Binary alloy on the pyrochlore lattice, with V₁, V₂, W₁ and W₂

The infinite pyrochlore lattice has sites (0,0,0), (1,1,0), (1,0,1), (0,1,1), repeated with periods (2,2,0), (2,0,2) and (0,2,2), with metric R² = x² + y² + z². Each site has an occupation n = 0 or 1, and H = Σ V nᵢnⱼ + Σ W nᵢnⱼnₖ, counting each pair once, with couplings labelled by symmetry class. A solute atom has n = 1, and a host atom n = 0. W₁ acts on every image of the equilateral triangle (0,0,0), (1,1,0), (1,0,1) (2 per site). W₂ acts on every image of the triangle (−1,−1,0), (0,0,0), (1,0,1) (6 per site).

class | R² | example | pairs per site
1 | 2 | (0,0,0) to (1,1,0) | 3
2 | 6 | (0,0,0) to (2,−1,1) | 6

Bound the least energy per site E₀ at each concentration θ from 0 to 1, for (V₁, V₂, W₁, W₂) = (10, −3, 1, −1), (20, 7, 9, 1) and (20, 7, −9, −3).

With spatial averages θ = ⟨n⟩, P = ⟨nᵢnⱼ⟩ and T = ⟨nᵢnⱼnₖ⟩, the energy per site is E = 3V₁P₁ + 6V₂P₂ + 2W₁T₁ + 6W₂T₂. An inequality that holds in every state of a small cluster can be averaged over all the cluster's symmetry images. That makes it a linear constraint on these moments in any configuration, periodic or not. Below, a, b, c, … are the values on a cluster's sites, in order, and brackets give the classes of their pairs. Coexisting domains of two structures attain the chord between their points (θ, E). Kanamori's method proves a chord to be E₀ by writing E minus the chord as a sum of nonnegative terms.

For (10, −3, 1, −1), E = 30P₁ − 18P₂ + 2T₁ − 6T₂. A search of periodic cells suggests these structures, with moments (θ, P₁, P₂, T₁, T₂):
I: the pure host; (0, 0, 0, 0, 0); E = 0
II: solute atoms only at (0,0,0), (3,2,1), (1,3,2), (2,1,3), with periods (4,0,0), (0,4,0), (0,0,4) (16-site cell, space group P4₃32); (1/4, 0, 1/8, 0, 0); E = −9/4
III: solute atoms only where 2x + y ≡ 0, 1 mod 4 (8-site cell, space group P4₃22); (1/2, 1/6, 1/3, 0, 1/12); E = −3/2
IV: host atoms only at (0,0,0), (3,2,1), (1,3,2), (2,1,3), with periods (4,0,0), (0,4,0), (0,0,4) (16-site cell, space group P4₃32); (3/4, 1/2, 5/8, 1/4, 3/8); E = 2
V: the pure solute; (1, 1, 1, 1, 1); E = 8

On the triangle a (0,0,0), b (1,1,0), c (2,−1,1) [ab in class 1; ac, bc in 2], the integer N = a+b−c has ⟨N⟩ = θ and ⟨N²⟩ = 3θ + 2P₁ − 4P₂, so N(N−1) ≥ 0 gives L₁ = θ + P₁ − 2P₂ ≥ 0.
On the equilateral triangle a (0,0,0), b (1,1,0), c (1,0,1) [all pairs in class 1; abc in T₁], ⟨ab(1−c) + ac(1−b) + bc(1−a)⟩ = 3P₁ − 3T₁, so L₂ = P₁ − T₁ ≥ 0.
On the tetrahedron a (−1,−1,0), b (0,0,0), c (1,0,1), d (0,1,1) [ab in class 1; abc, abd in T₂; bcd in T₁], L₃ = ⟨ab(1−c)(1−d) + bcd(1−a)⟩ = P₁ + T₁ − 2T₂ ≥ 0.
Chord I–II is exact, as E + 9θ = 9L₁ + L₂ + 3L₃ + 17P₁ ≥ 0.
On the regular tetrahedron a (0,0,0), b (1,1,0), c (1,0,1), d (0,1,1), add these lines, whose means follow the arrows:
  −4(a + b + c + d) → −16θ
  4(ab + ac + ad + bc + bd + cd) → 24P₁
  −3(abc + abd + acd + bcd) → −12T₁
Over 2⁴ states the least sum is −4, so L₄ = 1 − 4θ + 6P₁ − 3T₁ ≥ 0.
Chord II–III is exact, as E − (3θ − 3) = 9L₁ + 3L₃ + 3L₄ + 8T₁ ≥ 0.
On the sites of L₂, L₅ = ⟨(1−a)(1−b)(1−c)⟩ = 1 − 3θ + 3P₁ − T₁ ≥ 0.
On the regular tetrahedron a (0,0,0), b (1,1,0), c (1,0,1), d (0,1,1) [all pairs in class 1], N = a+b+c+d has ⟨N⟩ = 4θ and ⟨N²⟩ = 4θ + 12P₁, so (N−2)(N−3) ≥ 0 gives L₆ = 3 − 8θ + 6P₁ ≥ 0.
Chord III–IV is exact, as E − (14θ − 17/2) = 9L₁ + 3L₃ + L₅ + (5/2)L₆ ≥ 0.
On (0,0,0), (1,1,0) [in class 1], L₇ = ⟨(1−a)(1−b)⟩ = 1 − 2θ + P₁ ≥ 0.
Chord IV–V is exact, as E − (24θ − 16) = 9L₁ + 3L₃ + L₅ + 15L₇ ≥ 0.

The formation energies E − 8θ are −17/4 (II), −11/2 (III) and −4 (IV). A linear program at fixed θ also bounds E₀, starting from the range that the one-site moment leaves each term alone (Fréchet's inequalities). The table gives its bound at the θ of II, III and IV as larger clusters are admitted, and the worst gap there, relative to the 4 by which III beats a random arrangement with the same θ, which has E = 5/2.

θ | 1/4 | 1/2 | 3/4 | gap
each term alone (Fréchet) | −6 | −12 | −5/2 | 263%
plus L on ≤ 3 sites | −15/4 | −4 | −1/4 | 63%
plus L on ≤ 4 sites | −9/4 | −3/2 | 2 | 0

For (20, 7, 9, 1), E = 60P₁ + 42P₂ + 18T₁ + 6T₂. The candidates are:
I: θ = 0, E = 0
VI: solute atoms only where x + y + z ≡ 0 mod 4 (4-site cell, space group R-3m); (1/4, 0, 0, 0, 0); E = 0
VII: solute atoms only where y ≡ 0 mod 2 (4-site cell, space group Imma); (1/2, 1/6, 1/6, 0, 0); E = 17
VIII: host atoms only where x + y + z ≡ 0 mod 4 (4-site cell, space group R-3m); (3/4, 1/2, 1/2, 1/4, 1/4); E = 57
V: θ = 1, E = 126

Chord I–VI is exact, as E = 60P₁ + 42P₂ + 18T₁ + 6T₂ ≥ 0.
On a (2,1,−1), b (1,2,−1), c (0,0,0), d (1,1,0), e (2,2,0), f (1,0,1), g (0,1,1), add:
  −(a + b + c + e + f + g) − 2d → −8θ
  ad + bd + cd + de + df + dg → 6P₁
  ac + af + bc + bg + ef + eg → 6P₂
  abe + cfg → 2T₁
  −(acd + adf + bcd + bdg + def + deg) → −6T₂
Over 2⁷ states the least sum is −2, so L₈ = 1 − 4θ + 3P₁ + 3P₂ + T₁ − 3T₂ ≥ 0.
Chord VI–VII is exact, as E − (68θ − 17) = 3L₄ + 14L₈ + 13T₁ + 48T₂ ≥ 0.
On (−1,−1,0), (0,0,0), (1,0,1) [ab, bc in 1; ac in 2; abc in T₂], L₉ = ⟨(1−a)(1−b)(1−c)⟩ = 1 − 3θ + 2P₁ + P₂ − T₂ ≥ 0.
On the tetrahedron a (−1,−1,0), b (0,0,0), c (1,0,1), d (0,1,1) [ab, bc, bd in class 1; abc, abd in T₂; bcd in T₁], L₁₀ = ⟨abcd + b(1−a)(1−c)(1−d)⟩ = θ − 3P₁ + T₁ + 2T₂ ≥ 0.
Chord VII–VIII is exact, as E − (160θ − 63) = 6L₅ + 5L₆ + 42L₉ + 24L₁₀ ≥ 0.
On (−1,−1,0), (0,0,0), (1,0,1) [ab, bc in class 1; abc in T₂], L₁₁ = ⟨b(1−a)(1−c)⟩ = θ − 2P₁ + T₂ ≥ 0.
On the sites of L₂, ⟨a(1−b)(1−c) + b(1−a)(1−c) + c(1−a)(1−b)⟩ = 3θ − 6P₁ + 3T₁, so L₁₂ = θ − 2P₁ + T₁ ≥ 0.
Chord VIII–V is exact, as E − (276θ − 150) = 108L₇ + 42L₉ + 48L₁₁ + 18L₁₂ ≥ 0.
The formation energies E − 126θ are −63/2 (VI), −46 (VII) and −75/2 (VIII).

For (20, 7, −9, −3), E = 60P₁ + 42P₂ − 18T₁ − 18T₂. The candidates are:
I: θ = 0, E = 0
VI: θ = 1/4, E = 0
IX: solute atoms only at (1,3,−2), (0,0,0), (1,1,0), (3,3,0), (0,4,0), (1,0,1), (0,1,1), (2,3,1), (1,4,1), (1,−2,3), (3,0,3), (2,1,3), (0,3,3), (0,0,4), (1,1,4), (0,4,4), with periods (4,0,0), (2,6,0), (2,0,6) (36-site cell, space group I4₁/amd); (4/9, 5/27, 1/9, 1/9, 1/27); E = 118/9
VII: θ = 1/2, E = 17
X: host atoms only where z ≡ 0 mod 3 (12-site cell, space group I4₁/amd); (2/3, 4/9, 1/3, 1/3, 2/9); E = 92/3
V: θ = 1, E = 66

Chord I–VI is exact, as E = 27L₂ + 9L₃ + 24P₁ + 42P₂ ≥ 0.
On the tetrahedron a (−1,−1,0), b (0,0,0), c (1,0,1), d (0,1,1) [ab, bc, bd, cd in 1; ac, ad in 2; abc, abd in T₂; bcd in T₁], L₁₃ = ⟨acd(1−b) + (1−a)(1−b)(1−c)(1−d)⟩ = 1 − 4θ + 4P₁ + 2P₂ − T₁ − 2T₂ ≥ 0.
On a (3,0,−1), b (2,1,−1), c (3,−1,0), d (4,0,0), e (1,1,0), f (2,2,0), g (2,−1,1), k (1,0,1), l (0,1,1), m (4,1,1), o (3,2,1), p (2,3,1), r (2,0,2), s (3,1,2), t (0,2,2), u (1,3,2), v (2,1,3), w (1,2,3), add:
  −4(a + b + c + d + g + l + m + p + t + u + v + w) − 10(e + f + k + o + r + s) → −108θ
  6(ef + ek + fo + kr + os + rs) + 4(ac + ad + cd + tu + tw + uw) + 2(be + bf + el + fp + gk + gr + kl + mo + ms + op + rv + sv) → 84P₁
  4(eo + er + fk + fs + ks + or) + 2(ag + am + bc + bd + bk + bo + cm + dg + eg + ep + fl + fm + gs + kv + lr + lu + lw + mr + ov + ps + pt + pw + tv + uv) → 72P₂
  −2(bef + ekl + fop + gkr + mos + rsv) − 4(acd + tuw) → −20T₁
  2(abe + abf + cgk + cgr + dmo + dms + elt + fpu + klt + opu + rvw + svw) − (abc + abd + acg + adm + cdg + cdm + ltu + ltw + ptu + puw + tvw + uvw) − 2(bek + bfo + efk + efl + efo + efp + egk + ekr + fmo + fos + grs + klr + krs + krv + mrs + ops + ors + osv) → −24T₂
Over 2¹⁸ states the least sum is −28, so L₁₄ = 7 − 27θ + 21P₁ + 18P₂ − 5T₁ − 6T₂ ≥ 0.
On a (2,0,−2), b (3,1,−2), c (3,0,−1), d (2,1,−1), e (3,−1,0), f (0,0,0), g (4,0,0), k (1,1,0), l (2,2,0), m (3,3,0), o (2,−1,1), p (1,0,1), r (0,1,1), s (4,1,1), t (3,2,1), u (2,3,1), v (2,0,2), w (3,1,2), add:
  −2(a + b + e + f + g + m + o + r + s + u + v + w) − 5(c + p + t) − 7(d + k + l) → −60θ
  3(cd + dk + dl + kl + kp + lt) + 2(ac + ad + bc + bd + fk + fp + kr + lm + lu + mt + pr + tu) + ab + ce + cg + fr + mu + op + pv + st + tw → 51P₁
  2(ck + cl + dp + dt + kt + lp) + ae + ak + bg + bl + co + cs + de + df + dg + dm + ep + es + ev + fo + go + gt + gw + ko + ku + kv + lr + ls + lw + ms + ow + pw + rv + sv + tv + uw → 42P₂
  −(abd + dkl + fkr + lmu) − 2(acd + bcd + fkp + kpr + lmt + ltu) → −16T₁
  −(ace + adk + bcg + bdl + dfk + dlm + fop + klr + klu + mst + prv + tuw) → −12T₂
Over 2¹⁸ states the least sum is −15, so L₁₅ = 15 − 60θ + 51P₁ + 42P₂ − 16T₁ − 12T₂ ≥ 0.
On a cluster of 18 sites, optimized weights (not listed), checked on all 2¹⁸ states, give L₁₆ = 58 − 222θ + 165P₁ + 162P₂ − 50T₁ − 51T₂ ≥ 0.
Chord VI–IX is not proved: E − ((472/7)θ − 18478/1085) = (773/1085)L₄ + (4203/1085)L₁₃ + (56/155)L₁₄ + (578/1085)L₁₅ + (36/1085)L₁₆ ≥ 0 falls 188/1085 short, at moments (67/155, 73/465, 47/465, 11/155, 7/465) for which no structure was found.
On (2,2,0), (1,0,1), (3,1,2) [all pairs in class 2], (a+b+c−1)(a+b+c−2) ≥ 0 gives L₁₇ = 1 − 3θ + 3P₂ ≥ 0.
Chord IX–VII is not proved: E − (70θ − 744/41) = (65/41)L₄ + (153/41)L₁₃ + (38/41)L₁₄ + (4/41)L₁₆ + (28/41)L₁₇ ≥ 0 falls 6/41 short.
Chord VII–X is exact, as E − (82θ − 24) = 4L₄ + 6L₉ + 6L₁₃ + 8L₁₇ ≥ 0.
Chord X–V is exact, as E − (106θ − 40) = 4L₄ + 30L₉ + 24L₁₁ + 6L₁₃ ≥ 0.
The formation energies E − 66θ are −33/2 (VI), −146/9 (IX), −16 (VII) and −40/3 (X).

The searches whose results were kept took 6 s.